When does the finite-range well 1/√r first bind in two dimensions, |m| = 1? Pointwise and averaged bounds

Take H = −∇² − g v(r) (ħ = 1, mass ½) in the continuum in two dimensions, with v(r) = 1/√r for r < 1 and v = 0 beyond. Bound states with |m| = 1 appear at g = g₁, g₂, …. Write the radial function at zero energy as r f, and bound g₁ by iterating from f₀ = 1. Compare the start 1 − r²/2, and the case of |m| = 2.

Bounds are rounded outwards (lower ones down, upper ones up), and Temple's parameter ρ is rounded down. Errors and gaps come from the printed numbers.

Let h = Gf be the bounded solution of −h″ − 3h′/r = v f on r ≤ 1 with h′(1) = −2h(1), which joins on to the radial function 1/r outside. G has a positive kernel and eigenvalues 1/gⱼ, so g₁ lies between the extremes of f/Gf for any positive f (Collatz–Wielandt). Put fₙ₊₁ = Gfₙ.

v f₀ = 1/√r
f₁ = 1/3 − 4r^(3/2)/21
f₀/f₁ has its minimum 1/(1/3) = 3 at r = 0, and has its maximum 1/(1/7) = 7 at r = 1.
v f₁ = 1/(3√r) − 4r/21
f₂ = 5/63 − 4r^(3/2)/63 + 4r³/315
f₁/f₂ has its minimum (1/3)/(5/63) = 21/5 = 4.2 at r = 0, and has its maximum (1/7)/(1/35) = 5 at r = 1.
v f₂ = 5/(63√r) − 4r/63 + 4r^(5/2)/315
f₃ = 7/405 − 20r^(3/2)/1323 + 4r³/945 − 16r^(9/2)/36855
f₂/f₃ has its minimum (5/63)/(7/405) = 225/49 ≈ 4.5918 at r = 0, and has its maximum (1/35)/(19/3185) = 91/19 ≈ 4.7895 at r = 1. Then f₄ is found in the same way, but not written out.

G is symmetric, so aᵢ₊ⱼ = ∫₀¹ r³ v fᵢ fⱼ dr depends only on i + j, and each aₖ/aₖ₊₁ is a Rayleigh quotient above g₁.
a₀ = 2/7 ≈ 0.2857143
a₁ = 2/21 − 4/105 = 2/35 ≈ 0.05714286, a₀/a₁ = 5
a₂ = 10/441 − 4/315 + 8/4095 = 38/3185 ≈ 0.01193093, a₁/a₂ = 91/19 ≈ 4.789474
a₃ = 2/405 − 4/1323 + 8/12285 − 2/36855 = 8/3185 ≈ 0.002511774, a₂/a₃ = 19/4 = 4.75
a₄ = 1138/1083537 − 4/6075 + 8/51597 − 2/110565 + 2/2100735 = 1122/2118025 ≈ 0.0005297388, a₃/a₄ = 2660/561 ≈ 4.741533

Temple's inequality needs a number ρ ≤ g₂. Here Tr G = ∫₀¹ r v dr/2 = 1/3 ≈ 0.33333, so g₁ ≤ a₁/a₂ ≤ 4.79 gives g₂ ≥ 1/(1/3 − 1/4.79) ≥ 8.02. With ρ = 8.02, g₁ ≥ (ρaₖ₊₁ − aₖ)/(ρaₖ₊₂ − aₖ₊₁) if the numerator is positive, and k = 0 gives about 0.172571/0.0385432. The row for fₙ gives the extremes of fₙ₋₁/fₙ, and then Temple's lower and Rayleigh's upper bound from the unrounded moments up to a₂ₙ, each pair with its relative gap.

iterate | least ratio | greatest | gap/g₁ | Temple | Rayleigh | gap/g₁
f₁ | 3.00 | 7.00 | 84% | 4.47 | 4.790 | 6.8%
f₂ | 4.20 | 5.00 | 17% | 4.7292 | 4.7416 | 0.26%
f₃ | 4.59 | 4.790 | 4.2% | 4.73856 | 4.73920 | 0.014%
f₄ | 4.701 | 4.750 | 1.0% | 4.739039 | 4.7390734 | 0.00073%

A validated node count gives 4.73906639 < g₁ < 4.73906640, and g₂ ≈ 20.47. Measured from the middle of that interval, the last step divided the least ratio's error by 3.9 and Rayleigh's by 19. Knowing g₂ ≥ 20.4 would raise Temple's bound at f₂ to 4.738969, and cut its error from 0.21% to 0.0021%.

Starting instead from f₀ = 1 − r²/2:
v f₀ = 1/√r − r^(3/2)/2
f₁ = 11/42 − 4r^(3/2)/21 + 2r^(7/2)/77
f₀/f₁ has its minimum 1/(11/42) = 42/11 ≈ 3.8182 at r = 0, and has its maximum (1/2)/(15/154) = 77/15 ≈ 5.1333 at r = 1.
v f₁ = 11/(42√r) − 4r/21 + 2r³/77
f₂ = 403/6930 − 22r^(3/2)/441 + 4r³/315 − 2r⁵/2695
f₁/f₂ has its minimum (11/42)/(403/6930) = 1815/403 ≈ 4.5037 at r = 0, and has its maximum (15/154)/(109/5390) = 525/109 ≈ 4.8165 at r = 1.
a₀ = 2/7 − 2/11 + 1/30 = 317/2310 ≈ 0.1372294
a₁ = 11/147 − 4/105 − 1/42 + 4/231 − 1/693 = 127/4410 ≈ 0.02879819, a₀/a₁ = 6657/1397 ≈ 4.765211
a₂ = 403/24255 − 22/2205 − 403/76230 + 8/4095 + 11/3087 − 344/412335 + 2/56595 = 1670023/275164890 ≈ 0.006069172, a₁/a₂ = 23772749/5010069 ≈ 4.744994
So a₁/a₂ gives g₁ ≤ 4.7450, an error of 0.13% instead of 1.1%, and f₁/f₂ lies between 4.50 and 4.817, a gap of 6.7% instead of 17%.

For |m| = 2, the radial function is r²f, −h″ − 5h′/r = v f with h′(1) = −4h(1), and aᵢ₊ⱼ = ∫₀¹ r⁵ v fᵢ fⱼ dr. From f₀ = 1:
v f₀ = 1/√r
f₁ = 1/6 − 4r^(3/2)/33
f₀/f₁ has its minimum 1/(1/6) = 6 at r = 0, and has its maximum 1/(1/22) = 22 at r = 1.
v f₁ = 1/(6√r) − 4r/33
f₂ = 7/396 − 2r^(3/2)/99 + 4r³/693
f₁/f₂ has its minimum (1/6)/(7/396) = 66/7 ≈ 9.4286 at r = 0, and has its maximum (1/22)/(1/308) = 14 at r = 1.
a₀ = 2/11 ≈ 0.1818182
a₁ = 1/33 − 4/231 = 1/77 ≈ 0.01298701, a₀/a₁ = 14
a₂ = 7/2178 − 2/693 + 8/11781 = 29/28798 ≈ 0.001007014, a₁/a₂ = 374/29 ≈ 12.89655
a₃ = 79/274428 − 1/3267 + 4/35343 − 8/530145 = 23/287980 ≈ 0.00007986666, a₂/a₃ = 290/23 ≈ 12.60870
a₄ = 7417/307908216 − 79/2881494 + 2/166617 − 4/1590435 + 8/36580005 = 6507/1020025160 ≈ 6.379254×10⁻⁶, a₃/a₄ = 81466/6507 ≈ 12.51975
Tr G² = 1/132 ≈ 0.0075758 and g₁ ≤ a₁/a₂ ≤ 12.9 allow ρ = 25.2. Temple's quotient at f₂ is about 0.00100563/0.0000808906, so the moments give 12.431 ≤ g₁ ≤ 12.520, while f₁/f₂ lies between 9.4 and 14.0. These gaps are 0.71% and 37% of the node count's g₁ ≈ 12.48.